The order of the low levels of HeH₃³⁺ (trans chain, R = 1.5 bohr)

Two electrons move in the continuum around fixed nuclei: He, H(1), H(2) and H(3) form a chain with bonds R, bond angles of 120° and a dihedral angle of 180°, where R = 1.5. In atomic units Ĥ = h₁ + h₂ + 1/r₁₂, with h = −∇²/2 − 2/r_He − 1/r_H(1) − 1/r_H(2) − 1/r_H(3). Energies omit the nuclear repulsion, 2·1/1.5 + 2/1.5 + 1/2.598 + 2/2.598 + 2/3.969 ≈ 4.325. The point group is Cs, with He at (1.59, 0, 0), H(1) at (0.17, 0.49, 0), H(2) at (−0.96, −0.49, 0) and H(3) at (−2.38, 0, 0). Levels are numbered 1¹A′, 2¹A′, … in each sector. How much of their order can be proved?

Bounds are rounded outwards (lower ones down, upper ones up). Gaps come from the printed numbers.

The states of h below −0.663 are counted by the eigenvalues above 1 of its Birman–Schwinger kernel. Expanding that in 2024 Sturmians, with a bound on the rest, shows that eigenvalue number 26 is at most 0.977, so there are only 25: 17×a′ + 8×a″. Gaussian orbitals |i⟩ approximate those, and 4×a′ + 2×a″ more allow for correlation. Bounds on their residuals prove h ≥ Σ eᵢ|i⟩⟨i| − 0.663(1 − P), where P projects on all 31. These are the main ones used below, with their radius about the centre of charge, their mean inverse distance from each kind of centre (which shows where they sit) and their e:

orbital | √⟨r²⟩ | ⟨1/r_He⟩ | ⟨1/r_H(1)⟩ | ⟨1/r_H(2)⟩ | ⟨1/r_H(3)⟩ | e
1a′ | 1.61 | 1.83 | 0.82 | 0.45 | 0.28 | −3.386
2a′ | 1.51 | 0.67 | 0.88 | 1.05 | 0.59 | −2.603
3a′ | 1.98 | 0.58 | 0.89 | 0.71 | 0.74 | −1.988
4a′ | 2.16 | 0.48 | 0.56 | 0.60 | 0.58 | −1.724
1a″ | 2.1 | 0.55 | 0.60 | 0.49 | 0.33 | −1.671
5a′ | 3.0 | 0.54 | 0.46 | 0.34 | 0.27 | −1.353

Without repulsion a configuration has its bare energy, the sum of its e. A state with an electron outside P is only known to lie above −3.386 − 0.663 = −4.049, a ceiling on every bound from these orbitals. Bazley's projection restores part of the repulsion: by Cauchy–Schwarz, 1/r₁₂ is at least the operator that is (Q r₁₂ Q)⁻¹ on a set Q of configurations and 0 elsewhere, so that replacement lowers every level. Here Q holds all 961 products, and the true Ĥ in the same space gives upper bounds (20 s). Each gap is relative to the level's distance below the one-electron ion at −3.384.

level | leading configuration (uncertified) | its bare energy | lower | upper | gap
1¹A′ | (1a′)² 79% | −3.386 − 3.386 = −6.772 | −5.870 | −5.817 | 2.2%
1³A′ | 1a′ 2a′ 96% | −3.386 − 2.603 = −5.989 | −5.551 | −5.539 | 0.56%
2¹A′ | 1a′ 2a′ 64% | −3.386 − 2.603 = −5.989 | −5.397 | −5.344 | 2.7%
2³A′ | 1a′ 3a′ 90% | −3.386 − 1.988 = −5.374 | −4.939 | −4.920 | 1.2%
3¹A′ | 1a′ 3a′ 64% | −3.386 − 1.988 = −5.374 | −4.823 | −4.751 | 5.3%
3³A′ | 1a′ 4a′ 89% | −3.386 − 1.724 = −5.110 | −4.694 | −4.680 | 1.1%
4¹A′ | 1a′ 4a′ 78% | −3.386 − 1.724 = −5.110 | −4.665 | −4.645 | 1.6%
1³A″ | 1a′ 1a″ 91% | −3.386 − 1.671 = −5.057 | −4.600 | −4.589 | 0.91%
5¹A′ | (2a′)² 90% | −2.603 − 2.603 = −5.206 | −4.574 | −4.524 | 4.4%
1¹A″ | 1a′ 1a″ 83% | −3.386 − 1.671 = −5.057 | −4.568 | −4.550 | 1.5%
4³A′ | 1a′ 5a′ 77% | −3.386 − 1.353 = −4.739 | −4.351 | −4.340 | 1.2%

The same calculation puts every other level at −4.326 or above, so exactly 6·1 + 5·3 = 21 states lie lower, counting each level's spin and spatial degeneracy. The proved order is 1¹A′ < 1³A′ < 2¹A′ < 2³A′ < 3¹A′ < 3³A′ < 4¹A′ < 1³A″ < {5¹A′, 1¹A″} < 4³A′, with overlapping enclosures in braces. Repulsion puts 1³A″ below 5¹A′, although 1a′ 1a″ starts 0.149 above (2a′)².

Separate Temple–Lehmann bounds with correlated Gaussians narrow 1¹A′ to [−5.823826, −5.823536], 1³A′ to [−5.540299, −5.540069] and 1³A″ to [−4.592147, −4.591256].

Where one configuration makes up at least half of both a triplet and a singlet of the same symmetry, the best of these enclosures test Hund's rule. The means are those of the pure configuration in each spin:

configuration | levels | ⟨r₁₂⟩ | ⟨1/r₁₂⟩ | singlet − triplet | lower level
1a′ 2a′ | 1³A′, 2¹A′ | 2.43, 2.09 | 0.473, 0.701 | [0.143069, 0.196299] | triplet
1a′ 3a′ | 2³A′, 3¹A′ | 2.65, 2.49 | 0.470, 0.622 | [0.097, 0.188] | triplet
1a′ 4a′ | 3³A′, 4¹A′ | 2.67, 2.54 | 0.455, 0.530 | [0.015, 0.049] | triplet
1a′ 1a″ | 1³A″, 1¹A″ | 2.31, 2.14 | 0.510, 0.604 | [0.023256, 0.042147] | triplet